A sum of squares for ten Majorana fermions with seven couplings

The γᵢ are Hermitian, with γᵢγⱼ + γⱼγᵢ = 2δᵢⱼ, and act on 32 states, of both fermion parities. A string is a Hermitian product such as iγ₁γ₂, and squares to 1. Enclose the lowest eigenvalue E₀ of
  H = −3γ₁γ₃γ₇γ₈ + 2γ₁γ₅γ₆γ₉ + 3γ₂γ₄γ₆γ₉ + 2γ₂γ₇γ₈γ₉ + 2γ₃γ₅γ₉γ₁₀ + 2γ₅γ₆γ₇γ₁₀ + 3γ₇γ₈γ₉γ₁₀

Bounds are rounded outwards (lower ones down, upper ones up). Unless stated otherwise, percentages come from the rounded numbers as printed.

Giving each term its own lowest eigenvalue, E₀ ≥ −17. The aim is to write the energy as a constant plus squares A†A, whose means cannot be negative. Take
  A₁ = 3 + 4γ₁γ₂γ₄γ₅ − 6γ₁γ₃γ₉γ₁₀ − 4γ₃γ₅γ₆γ₇γ₈γ₉ − 4γ₂γ₄γ₆γ₇γ₈γ₁₀ − 6γ₁γ₅γ₇γ₈γ₉γ₁₀
    A₁†A₁ = 129 + 24γ₁γ₂γ₄γ₅ − 36γ₁γ₃γ₉γ₁₀ − 80γ₁γ₂γ₃γ₄γ₆γ₇γ₈γ₉ + 72γ₃γ₅γ₇γ₈ + 48γ₁γ₃γ₆γ₁₀
  A₂ = 2 + 6γ₁γ₅γ₆γ₉ − γ₁γ₂γ₄γ₅ − 2γ₁γ₃γ₆γ₁₀ − 3γ₁γ₂γ₅γ₆γ₇γ₈ − γ₃γ₅γ₆γ₇γ₈γ₉ + 3γ₁γ₅γ₆γ₇γ₈γ₁₀
    A₂†A₂ = 64 + 24γ₁γ₅γ₆γ₉ − 4γ₁γ₂γ₄γ₅ − 8γ₁γ₃γ₆γ₁₀ + 12γ₂γ₄γ₆γ₉ + 24γ₃γ₅γ₉γ₁₀ + 36γ₂γ₇γ₈γ₉ − 12γ₁γ₃γ₇γ₈ + 36γ₇γ₈γ₉γ₁₀ − 6γ₄γ₆γ₇γ₈ + 2γ₁γ₂γ₃γ₄γ₆γ₇γ₈γ₉ − 12γ₃γ₅γ₇γ₈ − 6γ₁γ₂γ₃γ₉ + 6γ₁γ₃γ₉γ₁₀
  A₃ = 1 − 4γ₂γ₇γ₈γ₉ + 2γ₄γ₆γ₇γ₈ + 2γ₁γ₂γ₃γ₉ − 2γ₂γ₅γ₆γ₈γ₉γ₁₀
    A₃†A₃ = 29 − 8γ₂γ₇γ₈γ₉ + 4γ₄γ₆γ₇γ₈ + 4γ₁γ₂γ₃γ₉ + 16γ₂γ₄γ₆γ₉ − 16γ₁γ₃γ₇γ₈ + 16γ₅γ₆γ₇γ₁₀ + 8γ₁γ₂γ₃γ₄γ₆γ₇γ₈γ₉
Let W = A₁†A₁ + 6A₂†A₂ + 9A₃†A₃, and compare it with the energy term by term:
operator | coefficient in W | in 72H
γ₁γ₃γ₇γ₈ | 6·(−12) + 9·(−16) = −216 | −216
γ₁γ₅γ₆γ₉ | 6·24 = 144 | 144
γ₂γ₄γ₆γ₉ | 6·12 + 9·16 = 216 | 216
γ₂γ₇γ₈γ₉ | 6·36 + 9·(−8) = 144 | 144
γ₃γ₅γ₉γ₁₀ | 6·24 = 144 | 144
γ₅γ₆γ₇γ₁₀ | 9·16 = 144 | 144
γ₇γ₈γ₉γ₁₀ | 6·36 = 216 | 216
γ₁γ₂γ₄γ₅ | 24 + 6·(−4) = 0 | 0
γ₁γ₃γ₉γ₁₀ | −36 + 6·6 = 0 | 0
γ₁γ₂γ₃γ₄γ₆γ₇γ₈γ₉ | −80 + 6·2 + 9·8 = 4 | 0
γ₃γ₅γ₇γ₈ | 72 + 6·(−12) = 0 | 0
γ₁γ₃γ₆γ₁₀ | 48 + 6·(−8) = 0 | 0
γ₄γ₆γ₇γ₈ | 6·(−6) + 9·4 = 0 | 0
γ₁γ₂γ₃γ₉ | 6·(−6) + 9·4 = 0 | 0
1 | 129 + 6·64 + 9·29 = 774 | 0
So 72H = W − 774 − 4γ₁γ₂γ₃γ₄γ₆γ₇γ₈γ₉. As ⟨W⟩ ≥ 0 and no string's mean exceeds 1 in size, E₀ ≥ (−774 − 4)/72 = −389/36 ≥ −10.8056.

For an upper bound, start from the uniform mixture with γ₁γ₃γ₇γ₈ = 1, γ₂γ₄γ₆γ₉ = γ₂γ₇γ₈γ₉ = −1. With c = cos θ and s = sin θ, U = exp(iθG/2) has U†PU = cP + i·sPG if P anticommutes with G. Apply U in turn for
  G = iγ₂γ₁₀, c₁ = 15/17, s₁ = −8/17
  G = iγ₁γ₂γ₅γ₆γ₇γ₈, c₂ = 12/13, s₂ = 5/13
  G = iγ₁γ₃γ₅γ₆γ₈γ₁₀, c₃ = 40/41, s₃ = 9/41
  G = iγ₁γ₅γ₇γ₈γ₉γ₁₀, c₄ = 40/41, s₄ = −9/41
Only products of the fixed strings have nonzero means in the starting state, so ⟨γ₁γ₃γ₇γ₈⟩ = c₂c₃c₄ = 19200/21853, ⟨γ₁γ₅γ₆γ₉⟩ = −c₁s₂c₃c₄ = −120000/371501, ⟨γ₂γ₄γ₆γ₉⟩ = −c₁c₃c₄ = −24000/28577, ⟨γ₂γ₇γ₈γ₉⟩ = −c₁c₂c₃c₄ = −288000/371501, ⟨γ₃γ₅γ₉γ₁₀⟩ = c₂c₃s₄ = −4320/21853, ⟨γ₅γ₆γ₇γ₁₀⟩ = −c₂s₃c₄ = −4320/21853, ⟨γ₇γ₈γ₉γ₁₀⟩ = s₁ = −8/17. This gives ⟨H⟩ = −3·(19200/21853) + 2·(−120000/371501) + 3·(−24000/28577) + 2·(−288000/371501) + 2·(−4320/21853) + 2·(−4320/21853) + 3·(−8/17) ≤ −9.5542.

Hence −10.8056 ≤ E₀ ≤ −9.5542, a gap of 13% of the trial energy's depth below the spectrum's mean (at 0). Numerically (uncertified) E₀ ≈ −10.4835, so the upper bound has 74% of the slack. Of the unrounded lower bound's slack in the ground state, in shares rounded to add up, the squares in turn hold 20%, 43%, 31%, and the leftover terms 6%.